Raising a lower bound with T1 and T2 operators, a few at a time: one C–H σ bond and one C–O σ bond of methanediol with its C–O3–H7 angle at 160°

Methanediol (CH₄O₂, SMILES OCO, with its heavy atoms numbered from the left), with its C–O3–H7 angle set to 160°. Bond lengths in Å: C–O3 1.39; C–H5 1.10. We keep 4 electrons in 4 atom-centred combinations of RHF/6-31G orbitals, and freeze the other 22. They are 1 = sp(C→O3), 2 = sp(O3→C), 3 = sp(C→H5), 4 = s(H5).

Let a_p and b_p remove an up and a down electron from orbital p, and E_pq = a_p†a_q + b_p†b_q. Then H = Σ h_pq E_pq + ½ Σ (pq|rs) (E_pq E_rs − δ_qr E_ps) is defined by these rounded integrals, with h_pq = h_qp and (pq|rs) = (qp|rs) = (rs|pq). Any others are set to zero. That can drop small repulsion integrals. With that and the rounding, this H is only a model of the active space. Energies are in millihartree.
h11 = −1831, h22 = −2066, h33 = −1936, h44 = −1497, h12 = −468, h13 = −158, h14 = −49, h23 = −67, h24 = −36, h34 = −424
(11|11) = 754, (11|22) = 513, (11|33) = 647, (11|44) = 371, (22|22) = 983, (22|33) = 388, (22|44) = 271, (33|33) = 820, (33|44) = 494, (44|44) = 805
(12|12) = 14, (13|13) = 67, (14|14) = 6, (23|23) = 3, (34|34) = 14
(11|12) = 14, (11|13) = 35, (11|14) = 14, (11|23) = 6, (11|34) = −17, (22|12) = −9, (22|13) = 36, (22|14) = 12, (22|23) = −20, (22|34) = −8, (33|12) = −9, (33|13) = 31, (33|14) = 2, (33|23) = 15, (33|24) = 2, (33|34) = 7, (44|12) = −5, (44|13) = 20, (44|14) = −22, (44|23) = 9, (44|24) = 2, (44|34) = 30
(12|13) = 7, (13|14) = −3, (13|23) = −4, (13|34) = 4, (14|34) = −3

E₀ is the lowest energy of this finite-basis H for N↑ = 2 up and N↓ = 2 down electrons. Write u_p = a_p†a_p and d_p = b_p†b_p for the occupations. ⟨H⟩ is linear in the moments, the expectation values of normal-ordered products, which make up the reduced density matrices (RDMs). As H is real, we can take the state to be real, so that a product and its adjoint have the same moment. We also average every state over exchanging up and down, so that ⟨d1⟩ = ⟨u1⟩ and so on. Minimizing ⟨H⟩ over all values of the moments that meet a chosen set of necessary conditions is a semidefinite program, and gives a lower bound (the variational 2-RDM method, or bootstrap).

The N-representability conditions that we impose are:
- Sum rules: ⟨(N↑ − 2)X⟩ = ⟨(N↓ − 2)X⟩ = 0, where X is 1, a_p†a_q or b_p†b_q.
- The square O†O has ⟨O†O⟩ ≥ 0 for every real combination O of the operators in a chosen basis, so that their moment matrix ⟨A†B⟩ is positive semidefinite. It has a block for each way of changing N↑ and N↓, up to exchanging them: a†a (with b†b and 1), a†b, aa, ba, a†a†, a†b†, a and a†. Complete blocks give the P (pair), Q (hole pair) and G (particle–hole) conditions.

For a cubic operator O, the three-body terms cancel in the anticommutator {O†, O} = O†O + OO†, which we take as its square. So ⟨{O†, O}⟩ ≥ 0 is one more condition on the same moments (Erdahl). Cubic operators in the basis get blocks of their own, with entries ⟨{A†, B}⟩. The blocks are a†aa (with b†ba) and b†aa, which if complete give the T2 condition, and aaa and baa, which give T1. As in the T2′ condition, block a†aa can also take linear operators L′ and L″, through ⟨(O + L′)†(O + L′) + (O + L″)(O + L″)†⟩ ≥ 0.

This H is small enough to diagonalize, so we do that first. To make a trial state, we take the main kets of the exact lowest state, and optimize and round their amplitudes. This trial state, which we don't normalize, gives an upper bound. In its kets, pq creates the singlet pair a_p†b_q† + a_q†b_p†, and pp creates a_p†b_p†.
ψ = 500|22 34⟩ + 497|22 33⟩ + 405|12 34⟩ + 374|12 33⟩ + 344|22 44⟩ + 293|12 44⟩ + 221|11 34⟩ + 196|11 33⟩ + 172|11 44⟩ − 17|11 22⟩ − 17|24 33⟩ − 13|11 24⟩ + 12|13 24⟩ − 8|11 23⟩ − 7|14 33⟩ + 5|14 22⟩ − 5|33 44⟩ + 4|23 44⟩
Its energy is U ≈ −6248.746, and its correlation energy, counted from the determinant of its most occupied natural orbitals, is 30. The orbitals hold 0.67, 1.33, 1.12 and 0.88 electrons. By the gap we mean U minus the lower bound, and by a gain or loss a rise or fall of the lower bound. We also use E₀ to judge our progress and decide when to stop.

We start with every linear and quadratic operator in the basis. The bound is then −6249.655.

At each step we look for single operators or small groups that would rule out the current minimizer, and shortlist them, mainly by cheap estimates that use ψ. We try each candidate by solving again, and keep the one that raises the bound most per operator. Those that we show or work through are picked afterwards: the winner, and a sample that favours large gains and violations. Choices are made before rounding, and ties or very near ties are broken arbitrarily. Gains, losses and computed bounds follow from the rounded gaps, so a very small gain or loss shows as zero. Moments, matrix entries, weights and other diagnostics are each rounded from unrounded values, so they can disagree in the last digits, or show as zero when small. Numbers are computed in floating point unless they are called proved. Proved bounds are rounded outwards, and the windows between them come from the printed numbers, as do percentages. By the minimizer we mean the optimal moments, taken near their analytic centre if they aren't unique.

The dual solution is a certificate: it writes ⟨H⟩ as the bound plus nonnegative terms, such as weighted squares. A term's slack is its value in ψ, so the slacks add up to the gap and show where the bound, or ψ, falls short. In a tight certificate, an operator's square can therefore have a large weight only if the operator nearly annihilates ψ. A certificate's split into squares isn't unique, so squares that we quote in different places can come from different splits. If a square averages to −v at the minimizer, forcing it up to zero should raise the bound by about kv²/2, where k is its stiffness. A new operator often gains more than that, since it allows other squares too. One extra solve gives the stiffness of every square: 1/k = gᵀ(∇²Φ)⁻¹g, where g is the gradient of that average with respect to the independent moments, and Φ = −μ Σ log det is the interior-point solver's barrier, summed over the blocks and scalar inequalities, at the central path's point with μ = gap/200.

Step 1. The gap is 0.909. We try 22 candidates, and show 9.
add | lowest eigenvector of the enlarged matrix | eigenvalue −v | eigenvector's square in ψ | k | kv²/2 | gain
b1†a2a1, b1†a4a3, b3†a4a1, b3†a3a2, b3†a4a2 | 0.8 b1†a2a1 − 0.5 b1†a4a3 + 0.3 b3†a3a2 − 0.3 b3†a4a1 + … | −0.00066 | 0.00026 | 1500000 | 0.33 | 0.340
b1†a2a1, b3†a4a1, b3†a3a2, b4†a4a1 | 0.9 b1†a2a1 − 0.3 b3†a4a1 + 0.2 b3†a3a2 + 0.1 b4†a4a1 | −0.00051 | 0.00015 | 1200000 | 0.16 | 0.229
b1†a2a1, b3†a3a2 | b1†a2a1 + 0.03 b3†a3a2 | −0.00020 | 0.00014 | 5500000 | 0.11 | 0.128
b1†a2a1, b4†a4a2 | b1†a2a1 − 0.03 b4†a4a2 | −0.00019 | 0.00013 | 5900000 | 0.11 | 0.125
b1†a4a1, b3†a4a3 | b3†a4a3 − 0.03 b1†a4a1 | −0.00020 | 0.00014 | 4500000 | 0.090 | 0.112
b2†a4a2, b3†a4a3 | b3†a4a3 + 0.03 b2†a4a2 | −0.00019 | 0.00013 | 4800000 | 0.087 | 0.105
b1a2a1, b3a3a1, b3a4a1, b3a3a2, b1a4a3 | 0.8 b1a4a3 − 0.5 b1a2a1 + 0.3 b3a4a1 − 0.3 b3a3a2 + … | −0.00066 | 0.00026 | 1500000 | 0.33 | 0.340
b3a2a1, b1a3a2 | b3a2a1 − 0.03 b1a3a2 | −0.00020 | 0.00014 | 4500000 | 0.090 | 0.112
b4a3a1, b1a4a3 | b1a4a3 + 0.03 b4a3a1 | −0.00019 | 0.00013 | 5900000 | 0.11 | 0.125
We keep b1†a2a1, b1†a4a3, b3†a4a1, b3†a3a2 and b3†a4a2. The new certificate has b3†a3a2 in the square of b1†a2a1 − 0.78 b1†a4a3 + 0.31 b3†a3a2 − 0.31 b3†a4a1 + …, with weight 469.

Step 2. The gap is 0.569. We try 24 candidates, and show 8.
Terms with most slack, taking at most one from each block: the square of u4 + d4 + 0.78 u3 − 2.17 + … with weight 496 has 0.15; the square of b1†a2a1 − 0.8 b1†a4a3 + 0.31 b3†a3a2 − 0.31 b3†a4a1 + … with weight 457 has 0.14; the square of a3†b4 + 0.88 a1†b2 − 0.81 a1†b1 + 0.67 a4†b3 + … with weight 46 has 0.05.
(a) The minimizer has ⟨u1d4⟩ = 0.1562 (0.1549 in ψ). For A = b1†a2a1, B = b1†a4a3, C = b1†a3a1 and D = b3†a4a1,
⟨{A†, A}⟩ = ⟨u1⟩ + ⟨u1u2⟩ − ⟨u1d1⟩ − ⟨u1d2⟩ = 0.00011
⟨{A†, B}⟩ = ⟨a1†a2†a4a3⟩ = −0.000198, ⟨{B†, B}⟩ = ⟨u1⟩ − ⟨u1d3⟩ − ⟨u1d4⟩ + ⟨u3u4⟩ = 0.00045
⟨{A†, C}⟩ = ⟨u1a2†a3⟩ − ⟨d1a2†a3⟩ = −0.0049, ⟨{B†, C}⟩ = ⟨d1a1†a4⟩ − ⟨u3a1†a4⟩ = 0.0087, ⟨{C†, C}⟩ = ⟨u1⟩ + ⟨u1u3⟩ − ⟨u1d1⟩ − ⟨u1d3⟩ = 0.263
⟨{A†, D}⟩ = −⟨a1†b4†b2a3⟩ = −0.0036, ⟨{B†, D}⟩ = −⟨a1†b1†b3a3⟩ = 0.0061, ⟨{C†, D}⟩ = −⟨a1†b4†b3a3⟩ = −0.008, ⟨{D†, D}⟩ = ⟨u3⟩ + ⟨u1u4⟩ − ⟨u1d3⟩ − ⟨u3d4⟩ = 0.238
So O = A − 0.7B + 0.04C + 0.04D has ⟨{O†, O}⟩ = −0.00013, against 0.00026 in ψ.
Adding b1†a3a1 would give the enlarged matrix the lowest eigenvalue −0.00029, whose eigenvector's square has stiffness 6000000, which suggests a gain of 0.25. It gains 0.238.
(b) The minimizer has ⟨u1d3⟩ = 0.1782 (0.1800 in ψ). For A = b3a4a1 and B = b4a3a1,
⟨{A†, A}⟩ = 1 − ⟨u1⟩ − ⟨u3⟩ − ⟨u4⟩ + ⟨u1u4⟩ + ⟨u1d3⟩ + ⟨u3d4⟩ = 0.28482
⟨{A†, B}⟩ = ⟨a3†b4†b3a4⟩ = 0.291058, ⟨{B†, B}⟩ = 1 − ⟨u1⟩ − ⟨u3⟩ − ⟨u4⟩ + ⟨u1u3⟩ + ⟨u1d4⟩ + ⟨u3d4⟩ = 0.29733
So O = A − 0.98B has ⟨{O†, O}⟩ = −0.00010, against 0.00010 in ψ.
Adding b4a3a1 and b3a4a1 would give eigenvalue −0.000049 and stiffness 7300000, so we expect 0.009. They gain 0.010, though neither helps alone.
Gains from other candidates: b1†a4a2 → 0.213; b2†a3a1 → 0.016; b2†a4a1 → 0.192; b2†a3a2 → 0.236; b2†a4a3 → 0.070; b4†a4a3 → 0.040.
We keep b1†a3a1, which takes two electrons from sp(C→O3) and sp(C→H5) and puts one into sp(C→O3).

Step 3. The gap is 0.331. We try 23 candidates, and show 7.
Slack in each block or other part of the certificate, leaving out any that rounds to zero: a†a 0.163, a†b 0.033, aa 0.008, ba 0.024, a†a† 0.007, a†b† 0.054, b†aa 0.042.
Terms with most slack: the square of u4 + d4 + 0.61 u1 − 2.2 + … with weight 584 has 0.09; the square of b1†a4a3 − 0.96 b1†a2a1 − 0.22 b3†a3a2 + 0.2 b3†a4a1 + … with weight 648 has 0.042.
(a) The minimizer has ⟨u1d4⟩ = 0.1563 (0.1549 in ψ). For A = b4†a2a1, B = b1†a4a3, C = b1†a3a1 and D = b3†a4a2,
⟨{A†, A}⟩ = ⟨u4⟩ + ⟨u1u2⟩ − ⟨u1d4⟩ − ⟨u2d4⟩ = 0.000054
⟨{A†, B}⟩ = 0, ⟨{B†, B}⟩ = ⟨u1⟩ − ⟨u1d3⟩ − ⟨u1d4⟩ + ⟨u3u4⟩ = 0.00036
⟨{A†, C}⟩ = −⟨a1†b2†b3a4⟩ = −0.0037, ⟨{B†, C}⟩ = ⟨d1a1†a4⟩ − ⟨u3a1†a4⟩ = 0.0071, ⟨{C†, C}⟩ = ⟨u1⟩ + ⟨u1u3⟩ − ⟨u1d1⟩ − ⟨u1d3⟩ = 0.262
⟨{A†, D}⟩ = ⟨a1†b3†b4a4⟩ = 0.0009, ⟨{B†, D}⟩ = −⟨a1†b2†b3a3⟩ = −0.0034, ⟨{C†, D}⟩ = 0, ⟨{D†, D}⟩ = ⟨u3⟩ + ⟨u2u4⟩ − ⟨u2d3⟩ − ⟨u3d4⟩ = 0.18
So O = A − 0.6B + 0.03C − 0.02D has ⟨{O†, O}⟩ = −0.00010, against 0.000059 in ψ.
Adding b4†a2a1 would give eigenvalue −0.00011 and stiffness 1500000, so we expect 0.009. It gains 0.047.
(b) The minimizer has ⟨u1d3⟩ = 0.1786 (0.1800 in ψ). For A = b3a4a1 and B = b4a3a1,
⟨{A†, A}⟩ = 1 − ⟨u1⟩ − ⟨u3⟩ − ⟨u4⟩ + ⟨u1u4⟩ + ⟨u1d3⟩ + ⟨u3d4⟩ = 0.28515
⟨{A†, B}⟩ = ⟨a3†b4†b3a4⟩ = 0.291083, ⟨{B†, B}⟩ = 1 − ⟨u1⟩ − ⟨u3⟩ − ⟨u4⟩ + ⟨u1u3⟩ + ⟨u1d4⟩ + ⟨u3d4⟩ = 0.29700
So O = A − 0.98B has ⟨{O†, O}⟩ = −0.00013, against 0.00010 in ψ.
Adding b4a3a1 and b3a4a1 would give eigenvalue −0.000065 and stiffness 3800000, so we expect 0.008. They gain 0.006, though neither helps alone.
Gains from other candidates: b3†a2a1, b3†a3a1 and b4†a3a2 → 0.067; b3†a2a1, b4†a4a1 and b4†a3a2 → 0.101; b4†a3a1 → 0.026; b4†a4a1 and b4†a3a2 → 0.090; b4†a4a2 → 0.037.
We keep b4†a2a1, which takes two electrons from sp(C→O3) and sp(O3→C) and puts one into s(H5).

Step 4. The gap is 0.284. We try 24 candidates, and show 7.
The minimizer has ⟨a1†b4†b2a3⟩ = 0.0052 (0.0038 in ψ; coefficient 0 in ⟨H⟩). For A = b1†a2a1, B = b4†a3a1, C = b3†a4a1 and D = b3†a4a2,
⟨{A†, A}⟩ = ⟨u1⟩ + ⟨u1u2⟩ − ⟨u1d1⟩ − ⟨u1d2⟩ = 0.000218
⟨{A†, B}⟩ = −⟨a1†b3†b2a4⟩ = 0.004137, ⟨{B†, B}⟩ = ⟨u4⟩ + ⟨u1u3⟩ − ⟨u1d4⟩ − ⟨u3d4⟩ = 0.17910
⟨{A†, C}⟩ = −⟨a1†b4†b2a3⟩ = −0.005227, ⟨{B†, C}⟩ = −⟨a3†b3†b4a4⟩ = −0.19971, ⟨{C†, C}⟩ = ⟨u3⟩ + ⟨u1u4⟩ − ⟨u1d3⟩ − ⟨u3d4⟩ = 0.23822
⟨{A†, D}⟩ = ⟨a1†b3†b1a4⟩ = 0.00055, ⟨{B†, D}⟩ = 0, ⟨{C†, D}⟩ = ⟨u4a1†a2⟩ − ⟨d3a1†a2⟩ = −0.05082, ⟨{D†, D}⟩ = ⟨u3⟩ + ⟨u2u4⟩ − ⟨u2d3⟩ − ⟨u3d4⟩ = 0.1791
So O = A + 0.39B + 0.37C + 0.1D has ⟨{O†, O}⟩ = −0.000066, against 0.00012 in ψ.
Adding b4†a3a1 would give eigenvalue −0.00019 and stiffness 1400000, so we expect 0.025. It gains 0.029.
Other candidates:
add | eigenvector | −v | in ψ | k | kv²/2 | gain
b1†a3a2 | 0.8 b4†a2a1 − 0.5 b1†a2a1 − 0.2 b1†a4a3 + 0.017 b1†a3a2 + … | −0.000056 | 0.000072 | 14000000 | 0.022 | 0.030
b2†a4a2 | 0.8 b4†a2a1 − 0.6 b1†a2a1 − 0.2 b1†a4a3 − 0.013 b2†a4a2 + … | −0.000044 | 0.000072 | 22000000 | 0.021 | 0.026
b3†a3a1 | 0.7 b4†a2a1 − 0.6 b1†a2a1 − 0.3 b1†a4a3 + 0.09 b3†a3a1 + … | −0.000080 | 0.000054 | 8500000 | 0.027 | 0.038
b4†a4a1, b4†a3a2 | 0.7 b4†a3a2 + 0.5 b3†a4a2 − 0.4 b1†a4a3 + 0.3 b1†a2a1 + … | −0.00023 | 0.000049 | 850000 | 0.022 | 0.092
b4†a4a2 | 0.7 b3†a3a2 + 0.5 b4†a4a2 − 0.4 b1†a4a3 + 0.3 b1†a2a1 + … | −0.00017 | 0.000036 | 1500000 | 0.022 | 0.026
b4a3a1, b3a4a1 | 0.7 b3a4a1 − 0.7 b4a3a1 | −0.000043 | 0.000053 | 3400000 | 0.003 | 0.002
We keep b4†a4a1 and b4†a3a2.

Step 5. The gap is 0.192. We try 22 candidates, and show 9.
Slack by part: a†a 0.079, a†b 0.022, aa 0.006, ba 0.009, a†a† 0.006, a†b† 0.023, b†aa 0.047.
(a) The minimizer has ⟨u1d4⟩ = 0.1556 (0.1549 in ψ). For A = b4†a2a1, B = b4†a3a1, C = b3†a4a1 and D = b4†a3a2,
⟨{A†, A}⟩ = ⟨u4⟩ + ⟨u1u2⟩ − ⟨u1d4⟩ − ⟨u2d4⟩ = 0.000139
⟨{A†, B}⟩ = ⟨u1a2†a3⟩ − ⟨d4a2†a3⟩ = −0.000994, ⟨{B†, B}⟩ = ⟨u4⟩ + ⟨u1u3⟩ − ⟨u1d4⟩ − ⟨u3d4⟩ = 0.17956
⟨{A†, C}⟩ = −⟨a2†b3†b4a4⟩ = 0.001635, ⟨{B†, C}⟩ = −⟨a3†b3†b4a4⟩ = −0.19967, ⟨{C†, C}⟩ = ⟨u3⟩ + ⟨u1u4⟩ − ⟨u1d3⟩ − ⟨u3d4⟩ = 0.23770
⟨{A†, D}⟩ = −⟨u2a1†a3⟩ + ⟨d4a1†a3⟩ = −0.00026, ⟨{B†, D}⟩ = ⟨u3a1†a2⟩ − ⟨d4a1†a2⟩ = 0.05099, ⟨{C†, D}⟩ = 0, ⟨{D†, D}⟩ = ⟨u4⟩ + ⟨u2u3⟩ − ⟨u2d4⟩ − ⟨u3d4⟩ = 0.2375
So O = A − 0.44B − 0.37C + 0.1D has ⟨{O†, O}⟩ = −0.000069, against 0.00019 in ψ.
Adding b4†a3a1 would give eigenvalue −0.00024 and stiffness 1200000, so we expect 0.035. It gains 0.033.
(b) The minimizer has ⟨a2†b4†b3a4⟩ = −0.0081 (−0.0076 in ψ; coefficient 0 in ⟨H⟩) and ⟨u1d4⟩ = 0.1556 (0.1549 in ψ). For A = b3†a2a1, B = b4†a4a1 and C = b3†a3a1,
⟨{A†, A}⟩ = ⟨u3⟩ + ⟨u1u2⟩ − ⟨u1d3⟩ − ⟨u2d3⟩ = 0.000351
⟨{A†, B}⟩ = −⟨a2†b4†b3a4⟩ = 0.008140, ⟨{B†, B}⟩ = ⟨u4⟩ + ⟨u1u4⟩ − ⟨u1d4⟩ − ⟨u4d4⟩ = 0.28624
⟨{A†, C}⟩ = ⟨u1a2†a3⟩ − ⟨d3a2†a3⟩ = −0.008028, ⟨{B†, C}⟩ = −⟨a3†b4†b3a4⟩ = −0.290995, ⟨{C†, C}⟩ = ⟨u3⟩ + ⟨u1u3⟩ − ⟨u1d3⟩ − ⟨u3d3⟩ = 0.29617
So O = A − 0.65B − 0.615C has ⟨{O†, O}⟩ = −0.000052, against 0.00018 in ψ.
Adding b3†a2a1 and b3†a3a1 would give eigenvalue −0.00021 and stiffness 1200000, so we expect 0.026. They gain 0.032, and separately they gain 0.012 and 0.010.
Gains from other candidates: b1†a3a2 → 0.009; b1†a4a2 → 0.009; b2†a3a1 → 0.010; b2†a4a1 → 0.003; b2†a3a2 → 0.018; b2†a4a3 → 0.012; b2†a4a3, b3†a2a1 and b3†a3a1 → 0.062.
We keep b4†a3a1, which takes two electrons from sp(C→O3) and sp(C→H5) and puts one into s(H5).

Step 6. The gap is 0.159. We try 22 candidates, and show 6.
add | eigenvector | −v | in ψ | k | kv²/2 | gain
b2†a4a1 | 0.7 b4†a2a1 − 0.6 b1†a2a1 − 0.3 b4†a3a1 + 0.023 b2†a4a1 + … | −0.000017 | 0.000028 | 16000000 | 0.002 | 0.005
b2†a4a1, b2†a4a2, b3†a2a1 | 0.6 b3†a2a1 − 0.5 b1†a2a1 + 0.4 b3†a4a1 − 0.3 b1†a4a3 + … | −0.00018 | 0.000019 | 980000 | 0.016 | 0.069
b2†a3a2 | 0.5 b1†a4a3 + 0.5 b2†a3a2 + 0.5 b1†a3a1 − 0.3 b4†a3a1 + … | −0.00013 | 0.000005 | 860000 | 0.007 | 0.016
b3†a4a3 | 0.5 b1†a4a3 + 0.5 b4†a3a2 + 0.5 b3†a4a2 + 0.4 b3†a4a3 + … | −0.000050 | 0.000017 | 2400000 | 0.003 | 0.011
b4†a4a2 | 0.6 b4†a4a2 + 0.5 b3†a3a2 + 0.4 b3†a4a1 − 0.4 b4†a2a1 + … | −0.00014 | 0.000029 | 2500000 | 0.025 | 0.029
b4a3a2, b3a4a2, b3a4a3 | 0.8 b3a4a3 − 0.5 b4a3a2 + 0.4 b3a4a2 | −0.000021 | 0.00010 | 1400000 | <0.001 | 0.000
We keep b4†a4a2, which takes two electrons from sp(O3→C) and s(H5) and puts one into s(H5). To see why b3†a3a2 and b4†a4a2 go together, note that b3†a3a2|22 34⟩ = −b4†a4a2|22 34⟩. So this ket of ψ is annihilated by b3†a3a2 + b4†a4a2. Its square averages to 0.0002 in ψ, against 0.29 for b3†a3a2 alone. The new certificate has b4†a4a2 in the square of b3†a3a2 + 0.93 b4†a4a2 − 0.49 b1†a4a3 − 0.13 b4†a3a2 − 0.09 b3†a4a2 + …, with weight 222, and its cross terms with b4†a4a2 supply 93 of the coefficient 120 of ⟨d4a3†a4⟩ in ⟨H⟩.

Step 7. The gap is 0.130. We try 21 candidates, and show 8.
Slack by part: a†a 0.044, a†b 0.007, aa 0.005, ba 0.006, a†a† 0.005, a†b† 0.021, b†aa 0.042.
Terms with most slack: the square of d1 + u1 + 0.66 u3 − 2.02 + … with weight 560 has 0.025; the square of b4†a3a2 + 0.81 b1†a2a1 − 0.8 b4†a2a1 + 0.76 b3†a4a2 + … with weight 211 has 0.022.
add | eigenvector | −v | in ψ | k | kv²/2 | gain
b1†a3a2, b2†a3a1 | 0.7 b4†a3a2 + 0.5 b3†a4a2 + 0.3 b2†a3a1 + 0.3 b1†a3a2 + … | −0.000091 | 0.000021 | 1400000 | 0.006 | 0.023
b1†a3a2, b2†a3a1, b2†a4a1 | 0.4 b1†a4a3 − 0.4 b3†a4a1 − 0.4 b4†a3a2 − 0.3 b3†a4a2 + … | −0.00012 | 0.000013 | 1000000 | 0.007 | 0.054
b1†a4a2 | 0.7 b1†a4a3 − 0.5 b4†a2a1 + 0.4 b1†a2a1 − 0.03 b1†a4a2 + … | −0.000026 | 0.000027 | 32000000 | 0.011 | 0.016
b2†a3a1 | 0.7 b4†a2a1 − 0.4 b1†a2a1 − 0.3 b3†a3a2 − 0.01 b2†a3a1 + … | −0.000018 | 0.000018 | 39000000 | 0.006 | 0.009
b2†a3a2 | 0.5 b2†a3a2 + 0.5 b1†a3a1 + 0.5 b1†a4a3 − 0.3 b4†a3a1 + … | −0.000071 | 0.0000089 | 1200000 | 0.003 | 0.009
b2†a4a3 | 0.6 b2†a4a3 + 0.4 b4†a3a2 + 0.4 b3†a4a2 + 0.3 b4†a2a1 + … | −0.000024 | 0.000039 | 1200000 | <0.001 | 0.005
b3†a2a1 | 0.6 b3†a2a1 − 0.5 b4†a3a2 + 0.3 b1†a4a3 − 0.3 b3†a4a2 + … | −0.000033 | 0.000033 | 3000000 | 0.002 | 0.008
b4†a4a3 | 0.7 b4†a4a3 + 0.4 b1†a2a1 + 0.3 b1†a4a3 − 0.2 b3†a4a1 + … | −0.000059 | 0.000020 | 3100000 | 0.005 | 0.021
We keep b4†a4a3, which takes two electrons from sp(C→H5) and s(H5) and puts one into s(H5). The new certificate has b4†a4a3 in the square of b1†a2a1 + 0.62 b4†a4a3 + 0.36 b1†a4a3 + 0.06 b4†a4a1 + …, with weight 630, and its cross terms with b4†a4a3 supply 50 of the coefficient 92 of ⟨u4a1†a3⟩ in ⟨H⟩.

Step 8. The gap is 0.109. We try 21 candidates.
As a check, we then solve for each operator not yet in block b†aa, with these gains: b1†a4a1 → 0.006; b1†a3a2 → 0.007; b1†a4a2 → 0.008; b2†a2a1 → 0.002; b2†a3a1 → 0.007; b2†a4a1 → 0.008; b2†a3a2 → 0.002; b2†a4a2 → 0.006; b2†a4a3 → 0.004; b3†a2a1 → 0.016; b3†a3a1 → 0.002; b3†a4a3 → 0.011.
The best of these is also the best of our candidates. We keep b3†a2a1, which takes two electrons from sp(C→O3) and sp(O3→C) and puts one into sp(C→H5). The new certificate has b3†a2a1 in the square of b4†a3a2 + 0.67 b3†a4a2 − 0.55 b4†a3a1 − 0.51 b3†a2a1 + …, with weight 311.

Step 9. The gap is 0.093. We try 15 candidates, and show 7.
Terms with most slack: the square of u1 + d1 + 0.62 a2†a1 − 1.96 + … with weight 575 has 0.025; the square of b4†a3a2 − 0.76 b4†a2a1 + 0.72 b3†a4a2 + 0.52 b1†a4a3 + … with weight 312 has 0.018.
add | eigenvector | −v | in ψ | k | kv²/2 | gain
b1†a4a1 | 0.8 b4†a2a1 + 0.6 b3†a2a1 + 0.1 b4†a4a3 + 0.017 b1†a4a1 + … | −0.000047 | 0.0000042 | 24000000 | 0.027 | 0.037
b1†a3a2 | 0.8 b4†a2a1 + 0.5 b3†a2a1 + 0.2 b4†a4a3 + 0.018 b1†a3a2 + … | −0.000051 | 0.0000048 | 25000000 | 0.033 | 0.042
b1†a4a2 | 0.6 b4†a2a1 + 0.6 b3†a2a1 − 0.4 b1†a4a3 + 0.06 b1†a4a2 + … | −0.000041 | 0.0000036 | 33000000 | 0.028 | 0.037
b2†a3a1 | 0.8 b4†a2a1 + 0.5 b3†a2a1 − 0.2 b4†a3a2 − 0.018 b2†a3a1 + … | −0.000051 | 0.0000046 | 25000000 | 0.033 | 0.040
b2†a3a2 | 0.5 b2†a3a2 + 0.5 b1†a3a1 + 0.4 b1†a4a3 − 0.4 b1†a2a1 + … | −0.000046 | 0.0000030 | 990000 | 0.001 | 0.002
b2†a4a3 | 0.7 b2†a4a3 − 0.4 b3†a2a1 + 0.4 b4†a3a2 + 0.3 b3†a4a2 + … | −0.000043 | 0.000010 | 1200000 | 0.001 | 0.005
b3a2a1, b1a3a2, b2a4a3 | 0.8 b3a2a1 + 0.5 b2a4a3 − 0.03 b1a3a2 | −0.0000035 | 0.000012 | 13000000 | <0.001 | 0.000
We keep b1†a3a2, which takes two electrons from sp(O3→C) and sp(C→H5) and puts one into sp(C→O3).

With 14 operators added, the bound is −6248.797 and the gap is 0.051. We stop here, because little is left to gain in this way.

To judge what completing one block would gain, we can add up kv²/2 over the negative eigenvectors that it would have at the last minimizer:
block | lowest eigenvalue | Σ kv²/2 | gain
a†aa | −0.00034 | 0.11 | 0.048
b†aa | −0.00016 | 0.022 | 0.026
aaa | 0 | 0 | 0.000
baa | −0.00016 | 0.022 | 0.026
Completing every cubic block would leave a gap of 0.003.

The sum-of-squares certificate for the conditions that we chose, rounded to rational numbers and verified in exact arithmetic, proves E₀ ≥ −6248.798. These are some of its main squares:
weight | operator | slack
831 | u1 + 0.72 a2†a1 + 0.55 u3 − 1.35 + … | 0.019
700 | d1 + 0.78 b2†b1 + 0.54 d3 − 0.96 + … | 0.011
362 | b4†a3a2 + 0.7 b3†a4a2 − 0.68 b3†a2a1 − 0.32 b4†a4a1 + … | 0.003
300 | b4†a4a3 − 0.69 b3†a4a1 − 0.64 b4†a3a1 + 0.39 b1†a4a3 + … | 0.001
185 | b3†a3a2 + 0.91 b4†a4a2 − 0.43 b1†a4a3 + 0.22 b4†a3a1 + … | 0.0004
138 | b1†a4a3 + 0.84 b3†a4a1 + 0.6 b4†a3a1 + 0.36 b3†a2a1 + … | 0.001
Note that b3†a4a2|22 44⟩ = −b4†a3a2|22 33⟩. These kets have amplitudes 344 and 497 in ψ, so they cancel in b3†a4a2 + 0.69 b4†a3a2. Its square averages to 0.017 in ψ, against 0.18 for b3†a4a2 alone.
Note that (b4†a3a1)†|22 44⟩ = −(b3†a4a1)†|22 33⟩. These kets have amplitudes 344 and 497 in ψ, so they cancel in the adjoint of b4†a3a1 + 0.69 b3†a4a1. Its square averages to 0.017 in ψ, against 0.18 for b4†a3a1 alone.

With the trial state, we have proved −6248.798 ≤ E₀ ≤ −6248.745, a window of 0.053, or 0.18% of ψ's correlation energy. Our earlier diagonalization gave E₀ ≈ −6248.749, so the lower bound is off by 0.049 and the upper by 0.004.